Lower bounds from spin-reflection positivity for a C₁₂H₁₂ non-Kekulé diradical with one hexagon in the Hubbard model

The molecule is C₁₂H₁₂, with the SMILES [CH2]C(=C)C(=C)c1cccc([CH2])c1. Its 12 carbons, numbered in that order, have one π orbital each, and the 12 bonds are 1–2–3, 4–5, 6–7–8–9–10–11, 2–4, 4–6, 6–12 and 10–12. The Hamiltonian is H = −t Σ hᵢⱼ + U Σ nᵢ↑nᵢ↓, where hᵢⱼ = Σσ (c†ᵢσ cⱼσ + h.c.) hops along a bond. Here t = 1 and U = 1, so energies are in units of t.

E(M) is the lowest energy of this finite lattice model with 12 π electrons and Sᶻ = M, that is, with total spin at least M. We certify these energies and the spin gap.

Bounds are rounded outwards (lower ones down, upper ones up), unless marked ≈. Differences and percentages come from the printed numbers, and errors marked < are rounded up.

Atoms 1, 3, 4, 7, 9, 11 and 12 form one sublattice, against five in the other, and we start from half the difference, M = 1. Exchange particles and holes for the down spins, with a sign on one sublattice. A state becomes a 792×792 matrix W, indexed by the occupations a of seven up electrons and b of seven down holes. H acts as L(W) = TW + WT + D∘W, where T is the spinless hopping, ∘ multiplies entries, and D(a, b) = 7 − a·b. The cross term is minus a Gram matrix.

Replacing a Hermitian W by |W| can't raise that term and changes no other, so some lowest state has W₀ ⪰ 0 (Lieb). If W ≻ 0 and L(W) ⪰ eW, then E(1) tr(W₀W) = tr(W₀L(W)) ≥ e tr(W₀W). This matrix form of Barta's bound needs only 792×792 factorizations for 627,264 amplitudes. The Hückel levels are ±2.285, ±1.873, ±1.294, ±1.106, ±0.611 and 0 (twice). W = 1 has L(W) = 2T, so the lowest seven give e ≈ 2×(−7.169) = −14.338. The best determinant found gives −11.59572 and a converged Lanczos vector −11.78517. Errors below are measured from the latter, as shares of the correlation energy between the two, 0.18945.

The matrix exp(−βT) is a projected spin-density-wave state, and multiplying its entries by exp(−gD), a Gutzwiller factor, keeps it positive. With tr W² = 1 and δ = 10⁻⁷ added to the diagonal, the largest e and the Rayleigh quotient bracket E(1) (a dash is below −100):

β | g = 0 | g = 0.05 | g = 0.1 | g = 0.2 | g = 0.3
0.3 | [−13.0, −6.3] | [−13.0, −6.1] | [−13.0, −5.9] | [−13.1, −5.4] | [−13.2, −5.0]
0.5 | [−12.44, −8.7] | [−12.49, −8.5] | [−12.54, −8.3] | [−12.64, −7.8] | [−12.73, −7.4]
0.7 | [−12.19, −9.9] | [−12.22, −9.8] | [−12.26, −9.7] | [−12.36, −9.3] | [−12.46, −8.9]
1.5 | [–, −11.35] | [−35, −11.38] | [−16.7, −11.38] | [−11.95, −11.32] | [−12.04, −11.16]
3 | [–, −11.56] | [−52, −11.64] | [−28, −11.692] | [−23, −11.723] | [−21.3, −11.65]
10 | [–, −11.56] | [–, −11.64] | [–, −11.705] | [–, −11.749] | [–, −11.694]

The best lower bound here, at β = 1.5 and g = 0.2, errs by 87%, and the best upper bound, at β = 10 and g = 0.2, by 19%. The latter state's own lower bound is worse than that of W = 1. Lanczos vectors grown from W = 1 needn't be positive, so δ is tuned for their lower bounds.

steps | least eigenvalue of W | δ | E(1) ≥ | error | E(1) ≤ | error
4 | −0.04 | 0.1 | −12.98 | 631% | −8.907 | >1000%
8 | −0.01 | 0.03 | −12.10 | 166% | −11.339 | 236%
12 | −0.02 | 0.3 | −12.42 | 335% | −11.732 | 28%
16 | −0.01 | 0.1 | −12.77 | 520% | −11.7829 | 1.2%
24 | −7×10⁻⁵ | 0.001 | −11.99 | 108% | −11.78516 | 0.0053%
32 | −3×10⁻⁶ | 10⁻⁴ | −11.97 | 98% | −11.78517 | <0.006%

After 83 Lanczos steps, W's eigenvalues begin 0.975, 0.115, 0.100, 0.087 and 0.067, and 90 of the 792 are below 10⁻⁷. With δ = 10⁻⁹ it proves −11.78518 ≤ E(1) ≤ −11.78517, in 9.4 s. Other sectors go the same way.

M | size of W | free electrons | E(M) ≥ | E(M) ≤ | E(M) − E(M − 1)
0 | 924 | −14.338 | −11.7852 | −11.7851 | –
1 | 792 | −14.338 | −11.7852 | −11.7851 | [−0.0001, 0.0001]
2 | 495 | −13.116 | −10.8280 | −10.8279 | [0.9571, 0.9573]
3 | 220 | −10.904 | −8.9807 | −8.9806 | [1.8472, 1.8474]
4 | 66 | −8.316 | −6.8350 | −6.8349 | [2.1456, 2.1458]
5 | 12 | −4.570 | −3.7405 | −3.7404 | [3.0944, 3.0946]
6 | 1 | 0.000 | 0.0000 | 0.0000 | [3.7404, 3.7405]

So E(1) belongs to a triplet, no state lies more than 0.0001 below it, and the lowest state of higher spin is 0.9571 to 0.9573 above it, against 1.222 for free electrons.